Raising a lower bound a few Pauli strings at a time: 4 electrons in 6 orbitals of VO(NH)₂⁻ with its V–N5 bond stretched to 2.95 Å

VO(NH)₂⁻, trigonal planar at the metal, with its V–N5 bond stretched from 1.70 to 2.95 Å. It lies in the xy plane. Bond lengths in Å: V–N3 1.70. We keep 4 electrons in 6 localized RHF/def2-SVP orbitals, and freeze the other 44. Filled in the mean field: 1 = pz(O), 2 = dyz(V). Empty: 3 = pz(N5), 4 = sd(V), 5 = πz*(V–N3), 6 = d(V).

We keep only the states in which each of the orbital pairs (1, 5) and (2, 3) holds one up and one down electron. Orbitals 4 and 6 stay empty. Each electron is then a qubit, which is 0 in the first orbital of its pair and 1 in the second. Qubits 1 and 2 are the pairs' up electrons, and 3 and 4 their down electrons. Leaving out states can only raise the energy, so a lower bound for these qubits is not one for the whole active space. In Pauli strings, with rounded coefficients in millihartree and without its constant or any very small terms, H is defined as the average of this sum and its image under the exchange of qubits 1 ↔ 3 and 2 ↔ 4:
−37 X1 − 396 Z1 + 87 X2 − 355 Z2 + 30 X1X2 − 59 X1Z2 + 47 Z1X2 − 95 Z1Z2 + 65 X1X3 + 163 X1Z3 + 119 Z1Z3 + 35 X1X4 − 66 X1Z4 + 54 Z1X4 − 105 Z1Z4 + 44 X2X4 − 188 X2Z4 + 204 Z2Z4

E₀ is the lowest eigenvalue of this H. Its energy is linear in the moments, the expectation values of Pauli strings. As H is real, we can take the state to be real, so that strings with an odd number of Y's have moment zero. We also average the state over the exchange, so that a string and its image have the same moment. Minimizing ⟨H⟩ over all values of the moments that meet a chosen set of necessary conditions is a semidefinite program, and gives a lower bound (the moment or sum-of-squares hierarchy, or bootstrap).

The conditions that we impose are:
- Box bounds: every moment is within ±1.
- The square O†O has ⟨O†O⟩ ≥ 0 for every real combination O of the operators in a chosen basis, so that their moment matrix ⟨A†B⟩ is positive semidefinite. The basis can hold 1 and any string on one or two qubits, times i if it has an odd number of Y's. Products follow from X² = Y² = Z² = 1, XY = iZ, YZ = iX and ZX = iY. A moment enters the program when it first appears in H or in a condition, so a larger basis can bring new unknowns. So we test a candidate on the known part of its matrix, leaving out the operators whose products with it are new moments.

This H is small enough to diagonalize, so we do that first. To make a trial state, we take the main kets of the exact lowest state, and optimize and round their amplitudes. This trial state, which we don't normalize, gives an upper bound. Its kets give the qubits in order, with Z = 1 on 0 and Z = −1 on 1.
ψ = 200|0000⟩ + 29|0100⟩ + 29|0001⟩ − 19|0110⟩ − 19|1001⟩ − 18|0101⟩ − 14|1010⟩ − 13|1100⟩ − 13|0011⟩ − 11|1000⟩ − 11|0010⟩ − 7|1110⟩ − 7|1011⟩ + 6|1101⟩ + 6|0111⟩ + 3|1111⟩
Its energy is U ≈ −641.802, and its correlation energy, counted from its first ket, is 13.8. By the gap we mean U minus the lower bound, and by a gain or loss a rise or fall of the lower bound. We also use E₀ to judge our progress and decide when to stop.

We start with these operators in the basis:
Basis: 1, X1, Z1, X2, Z2, X3, Z3, X4, Z4
The bound is then −877.6.

At each step we look for single operators or small groups that would rule out the current minimizer, and shortlist them, mainly by cheap estimates that use ψ. We try each candidate by solving again, and keep the one that raises the bound most per operator. Those that we show or work through are picked afterwards: the winner, and a sample that favours large gains and violations. Choices are made before rounding, and ties or very near ties are broken arbitrarily. Gains, losses and computed bounds follow from the rounded gaps, so a very small gain or loss shows as zero. Moments, matrix entries, weights and other diagnostics are each rounded from unrounded values, so they can disagree in the last digits, or show as zero when small. Numbers are computed in floating point unless they are called proved. Proved bounds are rounded outwards, and the windows between them come from the printed numbers, as do percentages. By the minimizer we mean the optimal moments, taken near their analytic centre if they aren't unique.

The dual solution is a certificate: it writes ⟨H⟩ as the bound plus nonnegative terms, such as weighted squares. A term's slack is its value in ψ, so the slacks add up to the gap and show where the bound, or ψ, falls short. In a tight certificate, an operator's square can therefore have a large weight only if the operator nearly annihilates ψ. A certificate's split into squares isn't unique, so squares that we quote in different places can come from different splits. If a square averages to −v at the minimizer, forcing it up to zero should raise the bound by about kv²/2, where k is its stiffness. A new operator often gains more than that, since it allows other squares too. One extra solve gives the stiffness of every square: 1/k = gᵀ(∇²Φ)⁻¹g, where g is the gradient of that average with respect to the independent moments, and Φ = −μ Σ log det is the interior-point solver's barrier, summed over the blocks and scalar inequalities, at the central path's point with μ = gap/200.

Step 1. The gap is 235.8. We try 47 candidates, and show 8.
Terms with most slack, taking at most one from each block: the square of Z2 + Z4 − 0.49 X2 − 1.07 + … with weight 72 has 126.
The off-diagonal moments that lower the minimizer's energy most, relative to ψ, are ⟨X2Z4⟩ = 0.96 (0.32 in ψ; coefficient −188 in ⟨H⟩, counting every term with this moment), ⟨X1Z3⟩ = −0.77 (−0.17 in ψ; coefficient 163 in ⟨H⟩) and ⟨X1X3⟩ = −0.64 (−0.12 in ψ; coefficient 65 in ⟨H⟩).
add | lowest eigenvector of the enlarged matrix | eigenvalue −v | eigenvector's square in ψ | k | kv²/2 | gain
iY1 | 0.7 X1 + 0.5 iY1 + 0.3 Z1 + 0.2 X3 + … | −0.51 | 0.25 | 170 | 22 | 94.5
iY3 | 0.7 X3 + 0.5 iY3 + 0.3 Z3 + 0.2 X1 + … | −0.51 | 0.25 | 170 | 22 | 94.5
X1Z3 | 0.5 X1Z3 − 0.5 X1 − 0.4 Z1 + 0.5 + … | −0.34 | 0.083 | 5400 | 312 | 71.0
Z1X3 | 0.5 Z1X3 − 0.5 X3 − 0.4 Z3 + 0.5 + … | −0.34 | 0.083 | 5400 | 312 | 71.0
iY2X3 | 0.7 Z2 + 0.5 iY2X3 − 0.2 X4 − 0.2 + … | −0.51 | 0.32 | 70 | 9.1 | 15.2
Z2Z4 | 0.5 Z2Z4 − 0.5 Z2 − 0.5 Z4 + 0.3 X2 + … | −0.45 | 0.14 | 4500 | 456 | 94.6
X3X4 | 0.5 X3 − 0.5 X3X4 − 0.5 X4 + 0.5 + … | −0.50 | 0.75 | 53 | 6.6 | 10.1
iZ3Y4 | 0.7 Z4 − 0.5 iZ3Y4 − 0.3 X4 − 0.3 X2 + … | −0.49 | 0.17 | 220 | 26 | 37.3
We keep Z2Z4. To see why Z2Z4 and Z4 go together, note that Z2Z4|0000⟩ = Z4|0000⟩. So this ket of ψ is annihilated by Z2Z4 − Z4. Its square averages to 0.17 in ψ, against 1.0 for Z2Z4 alone. The new certificate has Z2Z4 in the square of Z2 + Z4 − 0.95 Z2Z4 − 0.87 + …, with weight 60.

Step 2. The gap is 141.2. We try 50 candidates, and show 8.
Terms with most slack: the square of Z1 + Z3 + 0.86 X1 + 0.86 X3 + … with weight 46 has 86.
(a) The minimizer has ⟨X1X3⟩ = −0.75 (−0.12 in ψ; coefficient 65 in ⟨H⟩), ⟨X1Z3⟩ = −0.64 (−0.17 in ψ; coefficient 163 in ⟨H⟩), ⟨X1⟩ = −0.34 and ⟨Z1⟩ = 0.94. For O = X1 + 0.8 iY1 + 0.8 X3 + 0.6 Z1,
⟨O†O⟩ = 2.64 − 1.6⟨Z1⟩ + 1.6⟨X1X3⟩ + 0.96⟨X1⟩ + 0.96⟨X1Z3⟩ = 2.64 − 1.50 − 1.20 − 0.33 − 0.61 = −1.00, against 0.64 in ψ.
Adding iY1 would give the enlarged matrix the lowest eigenvalue −0.49, whose eigenvector's square has stiffness 430, which suggests a gain of 52. It gains 84.6.
(b) The minimizer has ⟨X1X4⟩ = −0.73 (−0.16 in ψ; coefficient 35 in ⟨H⟩). For O = Z3 − 0.8 X2X3 − 1.3,
⟨O†O⟩ = 3.33 − 2.6⟨Z1⟩ + 2.08⟨X1X4⟩ = 3.33 − 2.44 − 1.52 = −0.63, against 0.51 in ψ.
Adding X2X3 would bring in 4 new moments, and give eigenvalue −0.31 and stiffness 130, so we expect 6.2. It gains 7.3.
Gains from other candidates: iY3 → 84.6; X1X3 → 27.2; X1Z3 → 51.6; Z1X3 → 51.6; iX3Y4 → 7.8; Y3Y4 and Z3Z4 → 7.0.
We keep iY1. Note that iY1|0000⟩ = −X1|0000⟩. So this ket of ψ is annihilated by iY1 + X1. Its square averages to 0.091 in ψ, against 1.0 for iY1 alone. The new certificate has iY1 in the square of X1 + 0.97 iY1 + 0.89 Z1 − 0.79 + …, with weight 79.

Step 3. The gap is 56.6. We try 50 candidates, and show 10.
(a) The minimizer has ⟨X1X3⟩ = −0.423 (−0.12 in ψ; coefficient 65 in ⟨H⟩) and ⟨Z1Z4⟩ = 0.928. For O = Z1 − 0.9 Z4 + 0.4 iY1X3,
⟨O†O⟩ = 1.97 − 1.8⟨Z1Z4⟩ + 0.8⟨X1X3⟩ = 1.970 − 1.670 − 0.338 = −0.038, against 0.23 in ψ.
Adding iY1X3 would bring in the new moment ⟨Y1Y3⟩, and give eigenvalue −0.12 and stiffness 340, so we expect 2.4. It gains 2.5.
(b) The minimizer has ⟨X2⟩ = 0.00 (0.25 in ψ; coefficient 87 in ⟨H⟩), ⟨Z2⟩ = 0.88 and ⟨X2Z4⟩ = 0.40. For O = X2 − Z4 − X2Z4 + 1,
⟨O†O⟩ = 4 − 4⟨X2Z4⟩ − 4⟨Z2⟩ + 4⟨X2⟩ = 4.00 − 1.60 − 3.52 + 0.00 = −1.12, against 0.07 in ψ.
Adding X2Z4 would bring in 4 new moments, and give eigenvalue −0.31 and stiffness 1100, so we expect 53. It gains 33.9.
Gains from other candidates: iY2 → 12.3; iY3 and Z1X3 → 9.9; iY1X2 → 2.2; X1X4 and iY1X4 → 1.9; iY2Z4 → 10.9; Z2X4 → 33.9; iZ2Y4 → 10.9; iZ3Y4 → 5.7.
We keep X2Z4. Note that X2Z4|0000⟩ = X2|0000⟩. So this ket of ψ is annihilated by X2Z4 − X2. Its square averages to 0.17 in ψ, against 1.0 for X2Z4 alone. The new certificate has X2Z4 in the square of Z2Z4 − 0.9 Z2 − 0.64 Z4 + 0.62 X2 − 0.5 X2Z4 + …, with weight 88, and its cross terms with X2Z4 supply 57 of the coefficient 87 of ⟨X2⟩ in ⟨H⟩.

Step 4. The gap is 22.66. We try 50 candidates, and show 6.
Terms with most slack: the square of Z1 + 0.9 X1 + 0.9 iY1 − 0.81 + … with weight 75 has 15.
Off the diagonal, the energy is lowered most by ⟨Z1X4⟩ = −0.16 (0.23 in ψ; coefficient 54 in ⟨H⟩), ⟨X1X3⟩ = −0.44 (−0.12 in ψ; coefficient 65 in ⟨H⟩), ⟨X2X4⟩ = −0.36 (−0.11 in ψ; coefficient 44 in ⟨H⟩) and ⟨X1Z3⟩ = −0.172 (−0.166 in ψ; coefficient 163 in ⟨H⟩).
The minimizer has ⟨Z1X4⟩ = −0.16 (0.23 in ψ; coefficient 54 in ⟨H⟩), ⟨X2⟩ = 0.28, ⟨Z2⟩ = 0.88 and ⟨Z1Z4⟩ = 0.95. For O = Z4 − 0.9 Z1 − 0.8 X4 − 0.8 iY4,
⟨O†O⟩ = 3.09 − 1.8⟨Z1Z4⟩ − 1.6⟨X2⟩ + 1.44⟨Z1X4⟩ − 1.28⟨Z2⟩ = 3.09 − 1.71 − 0.45 − 0.23 − 1.13 = −0.43, against 0.21 in ψ.
Adding iY4 would bring in the new moment ⟨Y1Y4⟩, and give eigenvalue −0.21 and stiffness 370, so we expect 8.2. It gains 5.32.
Other candidates:
add | eigenvector | −v | in ψ | k | kv²/2 | gain
iY2 | 0.6 Z3 + 0.5 iY2 + 0.5 X2 − 0.3 Z2 + … | −0.21 | 0.069 | 240 | 5.3 | 6.41
Z1X4 | 0.5 Z1 + 0.5 X4 − 0.5 Z1X4 − 0.4 + … | −0.35 | 0.033 | 100 | 6.1 | 2.29
X2Z3 | 0.5 X2Z3 − 0.5 Z3 − 0.4 X2 + 0.4 + … | −0.38 | 0.046 | 78 | 5.6 | 2.31
iY2Z3 | 0.6 iY2Z3 + 0.5 X2 − 0.3 Z1 − 0.3 + … | −0.27 | 0.039 | 140 | 5.1 | 3.90
iY2X4 | 0.7 Z2 + 0.4 X2 + 0.3 iY2X4 − 0.3 Z3 + … | −0.075 | 0.082 | 96 | 0.27 | 0.37
We keep iY2. Note that iY2|0000⟩ = −X2|0000⟩. So this ket of ψ is annihilated by iY2 + X2. Its square averages to 0.17 in ψ, against 1.0 for iY2 alone. The new certificate has iY2 in the square of Z2 − 0.97 X2 + 0.64 Z4 − 0.59 iY2 + …, with weight 45.

Step 5. The gap is 16.25. We try 50 candidates, and show 7.
Terms with most slack: the square of X1 + 0.98 iY1 + 0.92 Z1 − 0.91 + … with weight 74 has 12.3.
add | eigenvector | −v | in ψ | k | kv²/2 | gain
iY3, Z1X3, iZ1Y3 | 0.5 X3 − 0.5 Z1X3 + 0.5 iY3 − 0.5 iZ1Y3 + … | −0.17 | 0.025 | 240 | 3.5 | 10.10
Z1Z2 | 0.5 Z1 − 0.5 Z1Z2 − 0.4 Z4 + 0.3 Z2Z4 + … | −0.059 | 0.037 | 120 | 0.21 | 0.43
X1X3 | 0.4 Z1 + 0.4 Z3 − 0.3 X1X3 − 0.8 + … | −0.085 | 0.061 | 590 | 2.1 | 5.55
X1Z3 | 0.8 X1 + 0.4 iY1 − 0.4 X1Z3 + 0.3 X3 + … | −0.083 | 0.052 | 1200 | 4.1 | 5.71
X1Z3, iY1Z3 | 0.5 X1 − 0.5 X1Z3 + 0.5 iY1 − 0.5 iY1Z3 + … | −0.17 | 0.025 | 240 | 3.5 | 7.46
Z1Z3 | 0.5 Z1Z3 − 0.5 Z1 − 0.5 Z3 + 0.5 + … | −0.17 | 0.027 | 230 | 3.3 | 3.59
iZ2Y4 | 0.6 Z4 − 0.5 Z1 − 0.3 iZ2Y4 − 0.3 Z3 + … | −0.022 | 0.030 | 2100 | 0.51 | 0.56
We keep X1Z3. Note that X1Z3|0000⟩ = X1|0000⟩. So this ket of ψ is annihilated by X1Z3 − X1. Its square averages to 0.091 in ψ, against 1.0 for X1Z3 alone. The new certificate has X1Z3 in the square of X1 + 0.59 iY1 − 0.47 X1Z3 − 0.38 + …, with weight 76, and its cross terms with X1Z3 supply 27 of the coefficient 163 of ⟨X1Z3⟩ in ⟨H⟩.

Step 6. The gap is 10.54. We try 50 candidates, and show 6.
Terms with most slack: the square of Z2 + 0.82 Z4 − 0.74 X2 − 0.68 Z3 + … with weight 44 has 5.7.
Off the diagonal, the energy is lowered most by ⟨X2Z4⟩ = 0.37 (0.32 in ψ; coefficient −188 in ⟨H⟩), ⟨X1X3⟩ = −0.22 (−0.12 in ψ; coefficient 65 in ⟨H⟩) and ⟨X2X4⟩ = −0.21 (−0.11 in ψ; coefficient 44 in ⟨H⟩).
add | eigenvector | −v | in ψ | k | kv²/2 | gain
X1Z2, X1X4 | 0.5 Z3 + 0.5 X1Z3 − 0.4 Z2Z4 − 0.4 X1Z2 + … | −0.083 | 0.063 | 280 | 1.0 | 1.64
iZ1Y2, Z2X3 | 0.5 iZ1Y2 + 0.5 Z2X3 − 0.4 X3 − 0.3 Z1 + … | −0.12 | 0.050 | 230 | 1.7 | 1.71
Z1Z2 | 0.5 X1Z3 + 0.5 Z1Z2 − 0.4 Z2Z4 + 0.3 iY1 + … | −0.038 | 0.081 | 490 | 0.35 | 0.72
iY1Z3 | 0.7 X1Z3 + 0.5 iY1Z3 + 0.2 Z1 + 0.2 X4 + … | −0.093 | 0.064 | 370 | 1.6 | 1.75
Z3X4 | 0.6 X1 + 0.5 Z3X4 − 0.4 X1Z3 − 0.4 X4 + … | −0.20 | 0.031 | 140 | 2.8 | 1.32
Z3Z4 | 0.6 Z3Z4 − 0.5 X1 + 0.4 X1Z3 − 0.4 Z2Z4 + … | −0.14 | 0.042 | 330 | 3.2 | 3.08
We keep Z3Z4.

Step 7. The gap is 7.46. We try 49 candidates, and show 9.
Off the diagonal, the energy is lowered most by ⟨X1X3⟩ = −0.20 (−0.12 in ψ; coefficient 65 in ⟨H⟩), ⟨X2X4⟩ = −0.22 (−0.11 in ψ; coefficient 44 in ⟨H⟩) and ⟨X2⟩ = 0.20 (0.25 in ψ; coefficient 87 in ⟨H⟩).
add | eigenvector | −v | in ψ | k | kv²/2 | gain
iY1Z2, Z1X2, Z1Z4 | 0.5 Z1X2 − 0.5 Z1Z4 + 0.4 Z4 − 0.4 X2 + … | −0.12 | 0.020 | 210 | 1.5 | 2.16
iZ1Y2 | 0.6 iZ1Y2 + 0.5 Z2Z4 + 0.4 X2 − 0.3 Z3Z4 + … | −0.042 | 0.031 | 220 | 0.19 | 0.40
Z1X4 | 0.6 X4 + 0.5 X1Z3 − 0.4 Z1X4 − 0.3 X1 + … | −0.069 | 0.020 | 420 | 1.0 | 1.26
Z1Z4 | 0.5 Z1Z4 + 0.5 iY2 + 0.4 X2 − 0.3 Z4 + … | −0.048 | 0.028 | 1400 | 1.6 | 1.43
iX2Y4 | 0.6 Z1 − 0.5 Z4 + 0.3 X2Z4 − 0.2 iX2Y4 + … | −0.040 | 0.033 | 920 | 0.74 | 0.72
iZ2Y4 | 0.5 X1Z3 + 0.4 X4 − 0.4 Z2 + 0.3 iZ2Y4 + … | −0.054 | 0.035 | 1400 | 2.0 | 1.24
X3Z4 | 0.5 Z1 − 0.4 X2 − 0.3 X3Z4 − 0.4 + … | −0.025 | 0.025 | 340 | 0.11 | 0.43
Z3X4 | 0.5 X1 + 0.5 Z3X4 − 0.5 X4 − 0.4 X1Z3 + … | −0.12 | 0.033 | 130 | 0.94 | 1.02
iZ3Y4 | 0.6 X4 + 0.5 iZ3Y4 + 0.4 X1Z3 − 0.3 Z2 + … | −0.086 | 0.024 | 400 | 1.5 | 1.23
We keep Z1Z4.

Step 8. The gap is 6.03. We try 48 candidates, and show 9.
Terms with most slack: the square of Z4 + 0.96 Z2 − 0.9 X2 + 0.56 X2Z4 + … with weight 76 has 3.3.
add | eigenvector | −v | in ψ | k | kv²/2 | gain
iY3 | 0.6 X3 + 0.5 iY3 − 0.5 Z1Z4 + 0.2 Z4 + … | −0.046 | 0.018 | 690 | 0.73 | 1.22
X1Z2 | 0.5 X1Z2 − 0.5 X1Z3 − 0.3 Z3 − 0.3 Z3Z4 + … | −0.056 | 0.035 | 160 | 0.25 | 0.59
iZ1Y2 | 0.5 Z4 + 0.5 Z2 − 0.4 X2 − 0.2 iZ1Y2 + … | −0.0042 | 0.018 | 4700 | 0.04 | 0.13
Z1X3 | 0.5 Z1X3 + 0.4 X2 − 0.4 X3 + 0.4 iY2 + … | −0.058 | 0.026 | 680 | 1.1 | 0.97
iZ1Y3 | 0.5 Z1Z4 + 0.4 Z3Z4 − 0.4 X3 − 0.4 iZ1Y3 + … | −0.025 | 0.041 | 440 | 0.14 | 0.16
Z1Z3 | 0.4 X1 + 0.4 Z1 − 0.4 Z1Z3 − 0.4 + … | −0.0084 | 0.010 | 2100 | 0.07 | 0.31
X1X4 | 0.6 X1Z3 − 0.4 Z2 − 0.3 Z3 − 0.2 X1X4 + … | −0.011 | 0.024 | 460 | 0.03 | 0.09
iY2Z4, iZ2Y4 | 0.5 iY2Z4 − 0.4 Z2 + 0.3 Z3 − 0.3 Z1Z4 + … | −0.034 | 0.014 | 1400 | 0.81 | 2.82
Z3X4 | 0.6 X1 + 0.5 Z3X4 − 0.4 X4 − 0.4 X1Z3 + … | −0.081 | 0.022 | 80 | 0.26 | 0.37
We keep iY2Z4 and iZ2Y4.

Step 9. The gap is 3.21. We try 50 candidates, and show 10.
Terms with most slack: the square of X1 + 0.76 iY1 + 0.42 Z1 + 0.38 Z3 + … with weight 157 has 1.7.
add | eigenvector | −v | in ψ | k | kv²/2 | gain
iY3 | 0.6 iY3 + 0.6 X3 − 0.4 Z1Z4 + 0.2 Z3 + … | −0.015 | 0.014 | 1300 | 0.15 | 0.38
X1X2 | 0.5 Z3Z4 + 0.4 Z3 − 0.3 Z1 + 0.1 X1X2 + … | −0.014 | 0.0055 | 980 | 0.10 | 0.15
iZ1Y2 | 0.6 iY2Z4 + 0.4 Z3 − 0.3 Z2 − 0.3 iZ1Y2 + … | −0.0039 | 0.0054 | 1900 | 0.01 | 0.10
iY1Z3 | 0.6 X1Z3 + 0.5 iY1Z3 − 0.3 Z2 + 0.3 X4 + … | −0.015 | 0.011 | 1400 | 0.16 | 0.16
iY1Z3, iZ1Y3 | 0.6 iY1Z3 + 0.6 X1Z3 − 0.3 Z2 + 0.2 X4 + … | −0.026 | 0.0091 | 1300 | 0.44 | 1.67
Z1X3, iZ1Y3 | 0.7 Z1X3 + 0.6 iZ1Y3 − 0.2 Z4 − 0.2 Z3Z4 + … | −0.027 | 0.010 | 1400 | 0.51 | 1.38
Z2Z3 | 0.5 Z2Z3 + 0.4 Z3Z4 − 0.4 Z1 + 0.3 iY2 + … | −0.035 | 0.014 | 560 | 0.34 | 0.52
X2X4 | 0.6 Z2Z4 − 0.4 Z3Z4 + 0.2 X2X4 + 0.5 + … | −0.0061 | 0.0070 | 7200 | 0.13 | 0.53
iY2X4 | 0.6 Z4 + 0.4 Z2 − 0.4 Z1 + 0.1 iY2X4 + … | −0.0089 | 0.0050 | 11000 | 0.44 | 0.72
Z3X4 | 0.6 X1 + 0.5 Z3X4 − 0.4 X1Z3 − 0.4 X4 + … | −0.035 | 0.018 | 270 | 0.17 | 0.17
We keep iY1Z3 and iZ1Y3.

Step 10. The gap is 1.542. We try 50 candidates, and show 7.
add | eigenvector | −v | in ψ | k | kv²/2 | gain
iY4 | 0.4 iY4 − 0.4 X1Z3 + 0.4 X4 + 0.3 X1 + … | −0.0019 | 0.0080 | 7500 | 0.014 | 0.037
iX1Y2 | 0.5 Z1 + 0.4 Z1Z4 − 0.3 Z3 + 0.1 iX1Y2 + … | −0.019 | 0.0029 | 930 | 0.17 | 0.302
iY1Z2, X1Z4, iY1Z4 | 0.4 iY1Z4 + 0.4 X1Z4 + 0.3 X1 + 0.3 X1Z3 + … | −0.020 | 0.0024 | 780 | 0.16 | 0.731
iX1Y3 | 0.5 Z1 + 0.5 Z3 − 0.3 Z4 + 0.2 iX1Y3 + … | −0.0094 | 0.0027 | 5100 | 0.23 | 0.704
iY1X3 | 0.6 Z3 + 0.4 Z1 − 0.3 Z2 + 0.2 iY1X3 + … | −0.010 | 0.0028 | 4600 | 0.23 | 0.660
iX2Y4 | 0.6 Z2 + 0.5 Z4 − 0.4 Z3 + 0.1 iX2Y4 + … | −0.0060 | 0.0024 | 13000 | 0.23 | 0.501
Z2X4 | 0.5 X1 + 0.4 Z2X4 + 0.3 iZ2Y4 − 0.3 + … | −0.0010 | 0.0032 | 11000 | 0.006 | 0.020
We keep iX1Y3.

In tables, O combines the new operators, and perhaps some already in the basis, so that its square has a negative average at the minimizer.

Steps 11 to 13, showing only what we keep:
step | gap | add | O | ⟨O†O⟩ | in ψ | gain
11 | 0.838 | iX2Y4 | (no short one found with round coefficients and a sizeable violation) | – | – | 0.405
12 | 0.433 | Y1Y3 | iX1Y3 − Y1Y3 − 0.9 Z4 + 0.7 Z3Z4 + 0.2 iZ1Y3 + 0.4 | −0.051 | 0.066 | 0.295
13 | 0.138 | Z2Z3 | (no short one found with round coefficients and a sizeable violation) | – | – | 0.090

With 15 operators added, the bound is −641.850 and the gap is 0.048. We stop here, because little is left to gain in this way.

Putting every allowed operator into the basis would leave a gap of 0.025.

A cheaper search takes the candidate with the highest score per operator at each step, without trying the others. Let −v be the lowest eigenvalue that the candidate's block would have at the minimizer, and s the average in ψ of that eigenvector's square. From the same start, each score picks up to 13 operators, and stops sooner if it finds no candidate that fits. These are its picks, and the gap after each:
By the violation v: iY1 → 141.3; X2X4 → 129.3; Z1X4 → 126.7; Z2Z4 → 54.8; iZ2Y4 → 17.68; Z1Z3 → 14.73; iY2Z4 → 8.81; Z1Z2 → 7.58; Z1X3 → 4.22; iZ1Y2 → 3.62; iY2X4 → 3.40; iY2 → 2.918; iZ1Y3 → 1.571.
By the relative violation v/(v + s): X2Z4 → 202.7; Z2Z4 → 111.6; X1Z4 → 104.4; Z1X4 → 101.2; iZ1Y3 → 67.8; Z3Z4 → 67.7; X2X4 → 66.0; Z1X2 → 64.5; iX1Y3 → 28.69; Z1Z3 → 12.07; iY1 → 1.828; iZ1Y4 → 1.497; iZ1Y2 → 0.667.
By their product v²/(v + s): X1Z4 → 225.6; Z2Z4 → 134.6; X1X3 → 102.9; X1Z3 → 63.2; X1Z2 → 56.4; X2Z4 → 33.5; Z1X4 → 30.8; Z1X2 → 26.87; Z1Z3 → 20.60; iX1Y3 → 16.22; iY1 → 3.31; X2X4 → 2.277; iY4 → 1.653.
By the estimate kv²/2, capped at gap × v/(v + s): X1Z3 → 164.8; Z2Z4 → 89.6; iY3 → 56.6; X2Z4 → 22.62; iZ1Y4 → 18.81; iZ1Y3 → 14.10; iY1X3 → 8.77; X1X3 → 8.36; X2X4 → 7.09; iY1 → 4.11; iY2Z4 → 2.305; iY4 → 0.876; Z1Z2 → 0.494.
The search above left 0.433 after 13 operators.

The sum-of-squares certificate for the conditions that we chose, rounded to rational numbers and verified in exact arithmetic, proves E₀ ≥ −641.851. These are some of its main squares:
weight | operator | slack
120 | iY1 + 0.97 X1 + 0.48 Z3 + 0.35 Z1 + … | 0.027
67 | Z4 + 0.87 Z2 − 0.67 X2 − 0.72 + … | 0.008
10 | X1Z3 + 0.89 iY1Z3 + 0.28 Y1Y3 − 0.25 iX1Y3 + … | 0.003
8.6 | iY2 − 0.69 Z2Z4 + 0.52 X2 + 0.35 Z2 + … | 0.003
5.5 | Z3 + 0.65 Y1Y3 + 0.49 iZ1Y3 − 1.13 + … | 0.002
2.5 | Z2Z4 − 0.86 Z3Z4 − 0.84 X2Z4 + 1.16 + … | 0.006

With the trial state, we have proved −641.851 ≤ E₀ ≤ −641.802, a window of 0.049, or 0.36% of ψ's correlation energy. Our earlier diagonalization gave E₀ ≈ −641.828, so the lower bound is off by 0.023 and the upper by 0.026.